Bounds on the magnetization curve of the spin-1/2 Heisenberg antiferromagnet on a bond-depleted simple cubic lattice, J = (1, 1, 1)

Spins 1/2 sit on an infinite simple cubic lattice with 1/5 of its bonds removed. Its 3D cell has five sites (A1 to A4, B), and A1(1,0,0) is A1 shifted by (1,0,0) cells. Each cell's twelve bonds form three symmetry classes:
class 1, J₁ = 1: A1–A1(1,0,0), A2–A2(1,0,0), A3–A3(1,0,0), A4–A4(1,0,0) (making chains)
class 2, J₂ = 1: A1–B(0,−1,0), A2–B(0,−1,1), A3–B, A4–B(0,0,1) (making four-arm stars)
class 3, J₃ = 1: A1–A2, A1–A3, A2–A4, A3–A4 (making squares)
H = Σ J Sᵢ·Sⱼ − h Σ Sᶻᵢ counts each bond once, with ħ = 1. Bound the ground-state energy per site e at every h ≥ 0, and the field h* at which all spins become polarized.

Decimal bounds and ranges are rounded outwards (lower ends down, upper ends up). Gaps come from the rounded bounds.

Let c₁, c₂, c₃ be the mean of ⟨S·S⟩ over each class, and m that of ⟨Sᶻ⟩, which by site letter is m = (4/5)m(A) + (1/5)m(B). Then e = (4/5)c₁ + (4/5)c₂ + (4/5)c₃ − hm. A piece with total spin T has Tᶻ ≤ T, so any rising line under its levels, plotted against T, is an operator inequality in Tᶻ. Averaged over the piece's symmetry copies, it holds for these means in any state. S₁, S₂, … are a piece's spins as listed, and a sum of spins shares its letter with its quantum number.

The bond A1–A1(1,0,0) has levels −3/4, 1/4 at T = 0, 1, so c₁ ≥ max[−3/4, 2m(A) − 3/4].
The bond A1–B(0,−1,0) likewise gives c₂ ≥ max[−3/4, m(A) + m(B) − 3/4].
The bond A1–A2 likewise gives c₃ ≥ max[−3/4, 2m(A) − 3/4].
(a) On the five-arm star {A1, A2, A3, A1(1,0,0), A1(−1,0,0), B(0,−1,0)}, K = S₂+…+S₆ and T = S₁+K give S₁·K = (1/2)T(T+1) − (1/2)K(K+1) − 3/8. Its lowest level for each T is −3/4, −5/4, −7/4, 5/4 at T = 0, 1, 2, 3, and Tᶻ averages to 5m(A) + m(B). So
  2c₁ + c₂ + 2c₃ ≥ max[−7/4, 15m(A) + 3m(B) − 31/4].
(b) On the four-arm star {B, A3, A1(0,1,0), A4(0,0,−1), A2(0,1,−1)}, K = S₂+S₃+S₄+S₅ and T = S₁+K give S₁·K = (1/2)T(T+1) − (1/2)K(K+1) − 3/8. Its lowest level for each T is −1, −3/2, 1 at T = 1/2, 3/2, 5/2, and Tᶻ averages to 4m(A) + m(B). So
  4c₂ ≥ max[−3/2, 10m(A) + (5/2)m(B) − 21/4].
(c) On the square {A1, A2(1,0,0), A2, A1(1,0,0)} (opposite corners first), K = S₁+S₂, L = S₃+S₄ and T = K+L give K·L = (1/2)T(T+1) − (1/2)L(L+1) − (1/2)K(K+1). Its lowest level for each T is −2, −1, 1 at T = 0, 1, 2, and Tᶻ averages to 4m(A). So
  2c₁ + 2c₃ ≥ max[−2, 4m(A) − 2, 8m(A) − 3].

Minimizing e under these, with c₁ ≤ 1/4, c₂ ≤ 1/4, c₃ ≤ 1/4, |m(A)| ≤ 1/2 and |m(B)| ≤ 1/2, gives a broken line:
h | optimal c₁, c₂, c₃ | optimal m(A), m(B) | e ≥
0 to 8/3 | −1/4, −3/8, −7/16 | 5/32, 7/32 | −17/20 − (27/160)h
8/3 to 4 | −1/4, −3/8, −1/4 | 1/4, 1/8 | −7/10 − (9/40)h
4 to 5 | −1/4, 0, −1/4 | 1/4, 1/2 | −2/5 − (3/10)h
above 5 | 1/4, 1/4, 1/4 | 1/2, 1/2 | 3/5 − (1/2)h
As e is concave in h, and its slope is at least −1/2, only the corners need proof, each by a positive combination of the inequalities:
  h = 0: e = (2/5)(2c₁ + c₂ + 2c₃) + (2/5)c₂ ≥ −7/10 − 3/20 = −17/20
  h = 8/3: e = (8/15)(c₂ − m(A) − m(B)) + (4/15)c₂ + (4/5)(c₁ + c₃ − 2m(A)) ≥ −2/5 − 1/10 − 4/5 = −13/10
  h = 4: e = (2/5)(c₁ − 2m(A)) + (4/5)(c₂ − m(A) − m(B)) + (2/5)(c₃ − 2m(A)) + (2/5)(c₁ + c₃ − 2m(A)) ≥ −3/10 − 3/5 − 3/10 − 2/5 = −8/5
  h = 5: e = (1/5)(−m(B)) + (4/5)(c₁ − 2m(A)) + (4/5)(c₂ − m(A) − m(B)) + (4/5)(c₃ − 2m(A)) ≥ −1/10 − 3/5 − 3/5 − 3/5 = −19/10

Trial states give upper bounds. In the cone state the spins have azimuth 0° at A1, 180° at A2, 180° at A3, 0° at A4, 0° at B, advancing by 180°, 180° and 180° per cell along the axes, and one polar angle θ. So e ≤ −(3/5) sin²θ + (3/5) cos²θ − (1/2)h cos θ, which is least at cos θ = (5/24)h, up to 1.
State 1 has all spins up: c₁ = 1/4, c₂ = 1/4, c₃ = 1/4 and m = 1/2, so e ≤ 3/5 − (1/2)h.

The pieces are added one at a time below. Gaps are relative to 0.600, the size of the trial energy at h = 0. The last column is what the inequalities allow once e is at most the trial energy, before that is rounded.
h | e ≥ from bonds | with (a) | with (b) | with (c) | e ≤ | gap | m over its saturated value
0 | −1.800 | −1.000 | −0.850 | −0.850 | −0.600 (cone) | 42% | ≤ 0.50
1 | −1.800 | −1.150 | −1.047 | −1.019 | −0.652 (cone) | 61% | ≤ 0.63
2 | −1.800 | −1.300 | −1.244 | −1.188 | −0.808 (cone) | 63% | ≤ 0.73
3 | −1.800 | −1.450 | −1.441 | −1.375 | −1.068 (cone) | 51% | 0.14 to 0.84
4 | −1.800 | −1.667 | −1.667 | −1.600 | −1.433 (cone) | 28% | 0.29 to 0.94

Above h = 5 the lower bound equals the polarized state's energy, so h* ≤ 5. The cone is lower than that state up to h = 24/5. Small tilts εu, with u = 3, −3, −3, 3, 2 on A1, A2, A3, A4, B and reversed with each step along the first, second or third axis, do better. As Σ(uᵢ − uⱼ)² is 144, 100 and 144 by class, they change a cell's energy by ε²/2 times hΣSᵢuᵢ² − ΣJSᵢSⱼ(uᵢ − uⱼ)² = 20h − 97, which is negative for h < 97/20. So 4.850 ≤ h* ≤ 5.000.